Checking a proposed bound for a compass model in a field on a star with five arms

Each site has a spin ½ with Pauli matrices X, Y, Z, and a string is a product of these. A bound on the lowest eigenvalue E₀ is claimed by adding the numbered lines. Is the proof sound, and is the claim true?
  (a) H = Y₁Y₂ + Z₁Z₃ + Z₁Z₄ + X₁X₅ + X₁X₆ − 2Z₁ − 2Z₂ − Z₃ − Z₄ − 2Z₅ − 2Z₆
    (1) Z₁Z₄ − 2Z₁ − Z₄ ≥ −2, as the strings commute, and their product keeps the three terms from all being negative
    (2) −2Z₂ + Y₁Y₂ ≥ −√5, as these anticommute
    (3) −Z₃ ≥ −1
    (4) Z₁Z₃ ≥ −1
    (5) X₁X₅ − 2Z₅ ≥ −√5, as these anticommute
    (6) X₁X₆ − 2Z₆ ≥ −√5, as these anticommute
    Claim: E₀ ≥ −4 − 3√5
  (b) H = −4Z₁Z₂ − 4Z₁Z₃ − 3Y₁Y₄ − X₁X₅ − 3X₁X₆ − Z₁ − Z₂ − Z₃ − Z₄ − Z₅ − Z₆
    (1) −4Z₁Z₂ − Z₁ − Z₂ ≥ −4, as one term is frustrated
    (2) −Z₃ ≥ −1
    (3) −4Z₁Z₃ − 3Y₁Y₄ − 3X₁X₆ ≥ −√34, as these anticommute
    (4) −Z₄ ≥ −1
    (5) −X₁X₅ − Z₅ ≥ −√2, as these anticommute
    (6) −Z₆ ≥ −1
    Claim: E₀ ≥ −7 − √2 − √34
  (c) H = Z₁Z₂ + X₁X₃ + X₁X₄ + Y₁Y₅ + Z₁Z₆ − X₁ − 2X₂ − 2X₃ − 2X₄ − 2X₅ − 2X₆
    (1) X₁X₃ − X₁ − 2X₃ ≥ −2, as one term is frustrated
    (2) −2X₂ + Z₁Z₂ + X₁X₄ ≥ −√6, as these anticommute
    (3) −2X₄ ≥ −2
    (4) −2X₅ + Y₁Y₅ ≥ −√5, as these anticommute
    (5) −2X₆ + Z₁Z₆ ≥ −√5, as these anticommute
    Claim: E₀ ≥ −4 − 2√5 − √6

Proved bounds are rounded outwards (lower ones down, upper ones up). Percentages come from the rounded numbers as printed.

(a) Line by line:
(1) (Z₁Z₄)(−Z₁) = −Z₄, so when the first two terms are negative the third is positive. The cheapest term to give up leaves −2.
(2) (−2Z₂ + Y₁Y₂)² = 5, so the minimum is −√5.
(3) (−Z₃)² = 1, so the minimum is −1.
(4) (Z₁Z₃)² = 1, so the minimum is −1.
(5) (X₁X₅ − 2Z₅)² = 5, so the minimum is −√5.
(6) (X₁X₆ − 2Z₆)² = 5, so the minimum is −√5.
The left sides add up to H. So the proof is sound, and E₀ ≥ −4 − 3√5 ≥ −10.7083.

For an upper bound, take these blocks side by side (unnormalized, with Z = 1 on ↑):
  5|↑↑⟩ − |↑↓⟩ + 5|↓↑⟩ + |↓↓⟩ on sites 1 and 2, with ⟨X₁⟩ = ⟨Z₂⟩ = 12/13, ⟨Z₁⟩ = 0, ⟨Y₁Y₂⟩ = −5/13
  |↑⟩ on site 3, with ⟨Z₃⟩ = 1
  |↑⟩ on site 4, with ⟨Z₄⟩ = 1
  4|↑⟩ − |↓⟩ on site 5, with ⟨X₅⟩ = −8/17, ⟨Z₅⟩ = 15/17
  4|↑⟩ − |↓⟩ on site 6, with ⟨X₆⟩ = −8/17, ⟨Z₆⟩ = 15/17
A term's mean is the product of its parts' means in the blocks. This gives ⟨H⟩ = −5/13 + (12/13)·(−8/17) + (12/13)·(−8/17) − 2·(12/13) − 1 − 1 − 2·(15/17) − 2·(15/17) = −1907/221 ≤ −8.6289.

Hence −10.7083 ≤ E₀ ≤ −8.6289, a gap of 24% of the trial energy's depth below the spectrum's mean (at 0). Numerically (uncertified) E₀ ≈ −8.6655, so the lower bound has 98% of the slack.

(b) Line by line:
(1) (−Z₁Z₂)(−Z₁) = Z₂, so when the first two terms are negative the third is negative too. The least value is −6, not −4.
(2) (−Z₃)² = 1, so the minimum is −1.
(3) (−4Z₁Z₃ − 3Y₁Y₄ − 3X₁X₆)² = 34, so the minimum is −√34.
(4) (−Z₄)² = 1, so the minimum is −1.
(5) (−X₁X₅ − Z₅)² = 2, so the minimum is −√2.
(6) (−Z₆)² = 1, so the minimum is −1.
The left sides add up to H. With line (1) corrected, the argument proves only E₀ ≥ −6 − 1 − √34 − 1 − √2 − 1 = −9 − √2 − √34 ≥ −16.2452, against the claimed −7 − √2 − √34 ≈ −14.2452.

For an upper bound, start from the state with Z₁ = Z₂ = Z₃ = Z₄ = Z₅ = Z₆ = 1. With c = cos θ and s = sin θ, U = exp(iθG/2) has U†PU = cP + i·sPG if P anticommutes with G. Apply U in turn for
  G = Y₁X₆, c₁ = 24/25, s₁ = −7/25
  G = X₁Y₄, c₂ = 24/25, s₂ = 7/25
Only products of the fixed strings have nonzero means in the starting state, so ⟨Z₁Z₂⟩ = ⟨Z₁Z₃⟩ = ⟨Z₁⟩ = c₁c₂ = 576/625, ⟨Y₁Y₄⟩ = c₁s₂ = 168/625, ⟨X₁X₅⟩ = 0, ⟨X₁X₆⟩ = −s₁ = 7/25, ⟨Z₂⟩ = ⟨Z₃⟩ = ⟨Z₅⟩ = 1, ⟨Z₄⟩ = c₂ = 24/25, ⟨Z₆⟩ = c₁ = 24/25. This gives ⟨H⟩ = −4·(576/625) − 4·(576/625) − 3·(168/625) − 3·(7/25) − 576/625 − 1 − 1 − 24/25 − 1 − 24/25 = −14.8608. That is below the claimed bound, so the claim is false.

Hence −16.2452 ≤ E₀ ≤ −14.8608, a gap of 9.3% of the trial energy's depth below the spectrum's mean (at 0). Numerically E₀ ≈ −14.9280, so the lower bound has 95% of the slack.

(c) Line by line:
(1) (X₁X₃)(−X₁) = −X₃, so when the first two terms are negative the third is positive. The cheapest term to give up leaves −2.
(2) X₂ and X₁X₄ commute, and leave the cross term 2(−2X₂)(X₁X₄) = −4X₁X₂X₄. The square is 6 − 4X₁X₂X₄, so the minimum is −√10, not −√6.
(3) (−2X₄)² = 4, so the minimum is −2.
(4) (−2X₅ + Y₁Y₅)² = 5, so the minimum is −√5.
(5) (−2X₆ + Z₁Z₆)² = 5, so the minimum is −√5.
The left sides add up to H. With line (2) corrected, the argument proves only E₀ ≥ −2 − √10 − 2 − √5 − √5 = −4 − 2√5 − √10 ≥ −11.6345, against the claimed −4 − 2√5 − √6 ≈ −10.9216.

For an upper bound, start from the state with X₁ = −1, X₂ = X₃ = X₄ = X₅ = X₆ = 1. Apply U in turn for
  G = Z₁Y₂, c₁ = 24/25, s₁ = −7/25
  G = Z₁Y₆, c₂ = 24/25, s₂ = −7/25
  G = Z₁X₃Y₅, c₃ = 24/25, s₃ = −7/25
Then ⟨Z₁Z₂⟩ = s₁ = −7/25, ⟨X₁X₃⟩ = ⟨X₁X₄⟩ = ⟨X₁⟩ = −c₁c₂c₃ = −13824/15625, ⟨Y₁Y₅⟩ = c₁c₂s₃ = −4032/15625, ⟨Z₁Z₆⟩ = s₂ = −7/25, ⟨X₂⟩ = c₁ = 24/25, ⟨X₃⟩ = ⟨X₄⟩ = 1, ⟨X₅⟩ = c₃ = 24/25, ⟨X₆⟩ = c₂ = 24/25. This gives ⟨H⟩ = −7/25 − 13824/15625 − 13824/15625 − 4032/15625 − 7/25 + 13824/15625 − 2·(24/25) − 2 − 2 − 2·(24/25) − 2·(24/25) ≤ −11.4627. That is below the claimed bound, so the claim is false.

Hence −11.6345 ≤ E₀ ≤ −11.4627, a gap of 1.5% of the trial energy's depth below the spectrum's mean (at 0). Numerically E₀ ≈ −11.4751, so the lower bound has 93% of the slack.